Free energy of a mixed-spin Heisenberg cluster of six sites

Quantum spins a, b, e, f of size 3/2 and c, d of size 1/2 have H = ΣJ S·S′ = a·c + a·f + b·c + b·d + c·d + d·e + e·f. With ħ and Boltzmann's constant 1, bound F = −T ln Z at T = 2.

Bounds are rounded outwards (lower ones down, upper ones up), and the gaps between them come from the printed numbers.

There are 4⁴ × 2² = 1024 states. With X = S(S + 1) = 15/4 and 3/4, the means mₙ of Hⁿ over them are m₁ = 0, m₂ = ΣJ²XX′/3 = (4×(3/4)×(15/4) + 2×(15/4)² + (3/4)²)/3 = 213/16 and, with one triangle, bcd, m₃ = (2/3)ΣΠ(JX) − ΣJ³XX′/6 = (2/3)(135/64) − (639/16)/6 = −21/4. Exact integer traces give the next ones as 112041/256, −63405/128, 83553933/4096, −88892727/2048.

Adding angular momenta, c·(a + b + d) ≥ −9/4, f·(a + e) ≥ −6 and d·(b + e) ≥ −2, so H ≥ −41/4. Parallel spins give the ceiling 31/4.

Z/1024 is the mean over the spectrum of φ(x) = exp(−(1/2)x), whose derivatives alternate in sign. A Gauss, Radau or Lobatto rule replaces the spectrum by a few weighted nodes with the same first K moments. It fixes none, one or both of those two ends as nodes, and the others are the roots of an orthogonal polynomial. By Hermite's remainder it overestimates Z if it has a node at −41/4, and otherwise underestimates it.
K = 2: Radau gives (213/1894) φ(−41/4) + 0.8875 φ(213/164) ≈ 18.913 + 0.464, so F ≥ −19.792.
   Radau gives (961/1174) φ(−213/124) + (213/1174) φ(31/4) ≈ 1.932 + 0.004, so F ≤ −15.184.
K = 3: Lobatto gives (205/3616) φ(−41/4) + 0.8233 φ(−39/92) + (361/3008) φ(31/4) ≈ 9.5342 + 1.0177 + 0.0025, so F ≥ −18.577.
   Gauss, from the roots of 1136x² + 448x − 15123, gives 0.4730 φ(−3.851) + 0.5270 φ(3.457) ≈ 3.244 + 0.094, so F ≤ −16.273.
K = 4: Radau, from the roots of 398544x² − 746768x − 4131597, gives 0.02586 φ(−41/4) + 0.58362 φ(−2.4164) + 0.3905 φ(4.290) ≈ 4.349 + 1.954 + 0.046, so F ≥ −17.560.
   Radau, from the roots of 45264x² + 154544x − 367773, gives 0.30418 φ(−5.0297) + 0.62965 φ(1.6154) + 0.06617 φ(31/4) ≈ 3.7611 + 0.2807 + 0.0014, so F ≤ −16.657.
K = 5: Lobatto, from the roots of x² + 1.204x − 9.062, gives 0.01471985 φ(−41/4) + 0.4145 φ(−3.672) + 0.5207 φ(2.468) + 0.05004 φ(31/4) ≈ 2.475 + 2.599 + 0.152 + 0.001, so F ≥ −17.171.
   Gauss, from the roots of x³ + 0.9787x² − 32.49x − 7.779, gives 0.1793 φ(−6.098) + 0.5903 φ(−0.2381) + 0.2304 φ(5.357) ≈ 3.782 + 0.665 + 0.016, so F ≤ −16.854.
K = 6: Radau, from the roots of x³ − 2.0221x² − 26.867x + 23.330, gives 0.0089234 φ(−41/4) + 0.28223 φ(−4.719) + 0.54508 φ(0.8374) + 0.16377 φ(5.904) ≈ 1.501 + 2.988 + 0.359 + 0.009, so F ≥ −17.024.
   Radau, from the roots of x³ + 5.15577x² − 18.2282x − 41.7179, gives 0.10743 φ(−6.9189) + 0.4845 φ(−1.727) + 0.3715 φ(3.491) + 0.03659 φ(31/4) ≈ 3.416 + 1.149 + 0.065 + 0.001, so F ≤ −16.928.

Twenty traces took 0.4 s. Gaps are relative to −T ln 1024 − F, which is 3.10 at the last row's midpoint, and K = 11 is skipped.
K | F ≥ | F ≤ | gap
6 | −17.024 | −16.928 | 3.1%
7 | −16.978 | −16.952 | 0.84%
8 | −16.9672 | −16.9610 | 0.20%
9 | −16.9644 | −16.9629 | 0.048%
10 | −16.96377 | −16.96348 | 0.0094%
12 | −16.9636082 | −16.9635996 | 0.00028%
13 | −16.9636036 | −16.9636022 | 4.5×10⁻⁵%
For the lower bound at K = 6, the bond-by-bond floor −53/4 gives −17.119, and the floor −9.58 from a certified diagonalization gives −17.007.

The susceptibility has χT = tr M²e^(−H/T)/Z, with M = ΣSᶻ. The same rules bound that trace, on the spectrum weighted by M², and it is divided by the opposite bound on Z. The mean of M² over all states is ΣX/3 = 11/2, that of M²H is (2/9)ΣJXX′ = 71/8, and higher powers of H give 2701/32, 36761/128, 1517871/512, 25395651/2048. With K = 12:
T | F ≥ | F ≤ | χT ≥ | χT ≤
8 | −56.290 | −56.289 | 4.488 | 4.489
4 | −29.382 | −29.381 | 3.697 | 3.698
2 | −16.964 | −16.963 | 2.723 | 2.724
1 | −12.025 | −12.020 | 2.03 | 2.06
1/2 | −10.57 | −10.42 | 1.36 | 2.68